Casimir bounds for a Heisenberg magnet on a star with four arms

Site i has spin sᵢ and spin vector Sᵢ (ħ = 1). Enclose the lowest eigenvalue E₀ of
  (a) H = 2S₁·S₂ + S₁·S₃ + 4S₁·S₄ + 4S₁·S₅, with spin 3/2 on site 1; 2 on sites 2, 3, 4 and 5
  (b) H = 2S₁·S₂ + 2S₁·S₃ + 2S₁·S₄ + S₁·S₅, with spin 1 on site 1; 1/2 on sites 2, 3, 4 and 5
  (c) H = S₁·S₂ + S₁·S₃ + S₁·S₄ + S₁·S₅, with all spins 1
  (d) H = S₁·S₂ + S₁·S₃ + S₁·S₄ + S₁·S₅, with all spins 1/2

Bounds are rounded outwards (lower ones down, upper ones up). Percentages come from the rounded numbers as printed.

(a) Giving each term its own lowest eigenvalue, E₀ ≥ −99/2. Larger blocks can do better, and the addition of angular momenta solves some of them.

If the spins of two groups of sites add up to p ≥ q, the scalar product of their spin vectors is at least −q(p + 1). Allowing stars (a site with some of its neighbours), write H as the sum of the left sides in
  2S₁·(S₄ + S₅) ≥ −2·(3/2)·5 = −15
  S₁·(S₂ + S₄ + S₅) ≥ −(3/2)·7 = −21/2
  S₁·(S₂ + S₃ + S₄ + S₅) ≥ −(3/2)·9 = −27/2
The shared terms add up: 2 + 1 + 1 = 4 for S₁·S₄, S₁·S₅; 1 + 1 = 2 for S₁·S₂. So E₀ ≥ −39.

For an upper bound, take the state with
  S₂ + S₄ + S₅ (spin 6) and S₁ coupled to spin 9/2 up, with scalar product −21/2 and ⟨S₁ᶻ⟩ = −27/22, ⟨S₂ᶻ⟩ = ⟨S₄ᶻ⟩ = ⟨S₅ᶻ⟩ = 21/11
  S₃ᶻ = 2
In a group of sites at its largest spin p, Sᵢ acts as sᵢ/p times the group's spin, and an inner bond gives sᵢsⱼ. The moments follow from a rule: if spins p and q are coupled to total spin S with Sᶻ = S, the first has the mean z component [S(S+1) + p(p+1) − q(q+1)]/(2S + 2). A bond between separate factors of the state gives ⟨Sᵢᶻ⟩⟨Sⱼᶻ⟩. This gives ⟨H⟩ = 2·(−7/2) + (−27/22)·2 + 4·(−7/2) + 4·(−7/2) = −412/11 ≤ −37.4545.

Hence −39 ≤ E₀ ≤ −37.4545, a gap of 4.1% of the trial energy's depth below the spectrum's mean (at 0). Numerically (uncertified) E₀ ≈ −37.9971, so the lower bound has 65% of the slack.

(b) Term by term, E₀ ≥ −7.

Allowing stars, write H as the sum of the left sides in
  S₁·(S₂ + S₃ + S₄) ≥ −1·(5/2) = −5/2
  S₁·(S₂ + S₃ + S₄ + S₅) ≥ −1·3 = −3
Here 1 + 1 = 2 for S₁·S₂, S₁·S₃, S₁·S₄. So E₀ ≥ −11/2 = −5.5.

For an upper bound, take the state with
  S₂ + S₃ + S₄ + S₅ (spin 2) and S₁ coupled to spin 1 up, with scalar product −3 and ⟨S₁ᶻ⟩ = −1/2, ⟨S₂ᶻ⟩ = ⟨S₃ᶻ⟩ = ⟨S₄ᶻ⟩ = ⟨S₅ᶻ⟩ = 3/8
This gives ⟨H⟩ = 2·(−3/4) + 2·(−3/4) + 2·(−3/4) − 3/4 = −21/4 = −5.25.

Hence −5.5 ≤ E₀ ≤ −5.25, a gap of 4.8% of the trial energy's depth below the spectrum's mean (at 0). Numerically E₀ ≈ −5.3508, so the lower bound has 60% of the slack.

(c) Term by term, E₀ ≥ −8.

Allowing stars, write H as the sum of the left sides in
  S₁·(S₂ + S₃ + S₄ + S₅) ≥ −1·5 = −5
So E₀ ≥ −5.

For an upper bound, take the state with
  S₂ + S₃ + S₄ + S₅ (spin 4) and S₁ coupled to spin 3 up, with scalar product −5 and ⟨S₁ᶻ⟩ = −3/4, ⟨S₂ᶻ⟩ = ⟨S₃ᶻ⟩ = ⟨S₄ᶻ⟩ = ⟨S₅ᶻ⟩ = 15/16
This gives ⟨H⟩ = −5/4 − 5/4 − 5/4 − 5/4 = −5. The bounds meet, so E₀ = −5.

(d) Term by term, E₀ ≥ −3.

Allowing stars, write H as the sum of the left sides in
  S₁·(S₂ + S₃ + S₄ + S₅) ≥ −(1/2)·3 = −3/2
So E₀ ≥ −3/2 = −1.5.

For an upper bound, take the state with
  S₂ + S₃ + S₄ + S₅ (spin 2) and S₁ coupled to spin 3/2 up, with scalar product −3/2 and ⟨S₁ᶻ⟩ = −3/10, ⟨S₂ᶻ⟩ = ⟨S₃ᶻ⟩ = ⟨S₄ᶻ⟩ = ⟨S₅ᶻ⟩ = 9/20
This gives ⟨H⟩ = −3/8 − 3/8 − 3/8 − 3/8 = −3/2 = −1.5. The bounds meet, so E₀ = −3/2 = −1.5.